Delsarte–Yudin and Cohn–Woo three-point bounds for 41 axes on ℝP⁷ with the logarithmic repulsion −ln r

N = 41 undirected axes in ℝ⁸ act as classical particles. Two at an angle θ have the distance r = sin θ. The energy E sums −ln r over all 820 pairs, and E₀ is its minimum.

Bounds are rounded outwards (lower ones down, upper ones up). The percentages that pairs and triples leave or close come from the printed bounds.

With t = cos²θ, a pair has f(t) = −½ ln(1 − t). The zonal polynomials of ℝP⁷ are P₁ = (8t − 1)/7, P₂ = (40t² − 20t + 1)/21, P₃ = (896t³ − 840t² + 180t − 5)/231, P₄ = (3840t⁴ − 5376t³ + 2240t² − 280t + 5)/429, … By the addition theorem, each structure factor S_k = 1 + (2/41) Σ_pairs P_k(t) is a sum of squares. For h = Σ c_k P_k,
E = 840.5 c₀ − 20.5 h(1) + Σ_pairs (f − h) + 20.5 Σ_(k≥1) c_k S_k,
so E₀ ≥ 840.5 c₀ − 20.5 h(1) if h ≤ f and c₁, c₂, … ≥ 0.

Where should h touch f? The uniform moments are ⟨t^j⟩ = 1/8, 3/80, 1/64, … If S₁ to S_m vanished, a particle's 40 partners would have Σ t^j = 41⟨t^j⟩ − 1 = 33/8, 43/80, −23/64, … up to j = m. Rule m, the Gauss or Radau quadrature for these sums, puts w partners at each root t of a polynomial. As f's derivatives are nonnegative, its Hermite interpolant there is an h ≤ f. Each has c_k ≥ 0, and proves E₀ ≥ 20.5 Σ w f. The last column is the rule's own 1 + Σ w P_(m+1)(t), which no real configuration can make negative. All entries are calculated from the unrounded t and w.
m | polynomial | t (w) | f(t) | lower bound | S_(m+1)
1 | 320t − 33 | 0.103 (40) | 0.05442 | 44.623 | −0.21
2 | t(330t − 43) | 0 (8.34), 0.130 (31.66) | 0, 0.06981 | 45.3013 | 1.7
At m = 3, 200t² + 740t − 79 has a root outside (0, 1). Rule 2 has S₄ = 0.78, S₅ = 0.94, S₆ = 1.2, S₇ = 0.85, S₈ = 1.1, and nothing negative up to k = 14, so by duality those degrees add nothing.

For an explicit h of degree 2, round the nodes to 0, 0.15, 0.15 (doubled where h is tangent). Calculated unrounded and shown to 6 decimals, f's divided differences are
order 0: 0, 0.081259, 0.081259
order 1: 0.54173, 0.588235
order 2: 0.310037
h = 0.54173t + 0.310037t(t − 0.15)
= 0.495224t + 0.310037t²
= 0.073529 + 0.568962 P₁ + 0.162769 P₂.
Here f − h = t(t − 0.15)² f⁽³⁾(ξ)/6 ≥ 0, h(1) = 0.80526 and E₀ ≥ 45.29.

Could real particles follow rule 2? Call its shells A, B. The polynomials ℓ_a = Σ ℓ_ak P_k that are 1 on shell a and 0 on the others are 0.0407 − 6.7151 P₁, 0.9593 + 6.7151 P₁. Sums of their products would be uniform averages, so a pair in shell c, at t, would carry 41 Σ ℓ_ak ℓ_bk P_k(t)/n_k − ℓ_a(1)δ_bc − ℓ_b(1)δ_ac triangles with the other sides a and b, where n_k = 1, 35 counts harmonics. The table uses the unrounded t and ℓ.
ab on c | Gram determinant (best signs) | count
AA on A | 1 | 5.871
AB on A | 0.87 | 1.472
BB on A | 0.739 | 30.185
AA on B | 0.87 | 0.388
AB on B | 0.739 | 7.955
BB on B | 0.703 | 22.702
The counts aren't all integers.

For three distinct particles x, y, z let u = x·y, v = x·z, p = y·z − uv and q = (1 − u²)(1 − v²). The zonal polynomials of the azimuths about x become Q₀ = 1, Q₁ = p, Q₂ = (7p² − q)/6, Q₃ = (3p³ − pq)/2, Q₄ = (33p⁴ − 18p²q + q²)/16, Q₅ = (143p⁵ − 110p³q + 15pq²)/48, … Averaged over triples, for i, j of the parity of k, M_k[i, j] = 39⟨u^i v^j Q_k⟩ + ⟨u^(i+j) (1 − u²)^k⟩ is positive semidefinite, by the same addition theorem, and the Gram determinant requires q ≥ p². A semidefinite program adds this up to total degree D, and interval arithmetic verifies its bound.
D | moments | nearest shells t (w) with w > 0.06, uncertified | lower bound | seconds
8 | 14 | 0 (8.3), 0.13 (31.7) | no gain | 0.2
12 | 33 | 0 (8.3), 0.13 (31.7) | no gain | 0.3
16 | 63 | 0 (8.3), 0.13 (31.7) | no gain | 0.7
20 | 107 | 0 (8.3), 0.13 (31.7) | no gain | 3.3

The best of 1000 numerical descents has, numerically, 9 kinds of site, with t from 0 to 0.282. Its verified energy gives 45.3013 ≤ E₀ ≤ 45.3996. Random positions average 62.71, so the correlation energy (the amount that the upper bound saves) is 17.31. Pairs alone leave 0.57% of the correlation energy. Triples close 0% of that at D = 8, 0% at D = 12, 0% at D = 16 and 0% at D = 20, leaving 0.57%.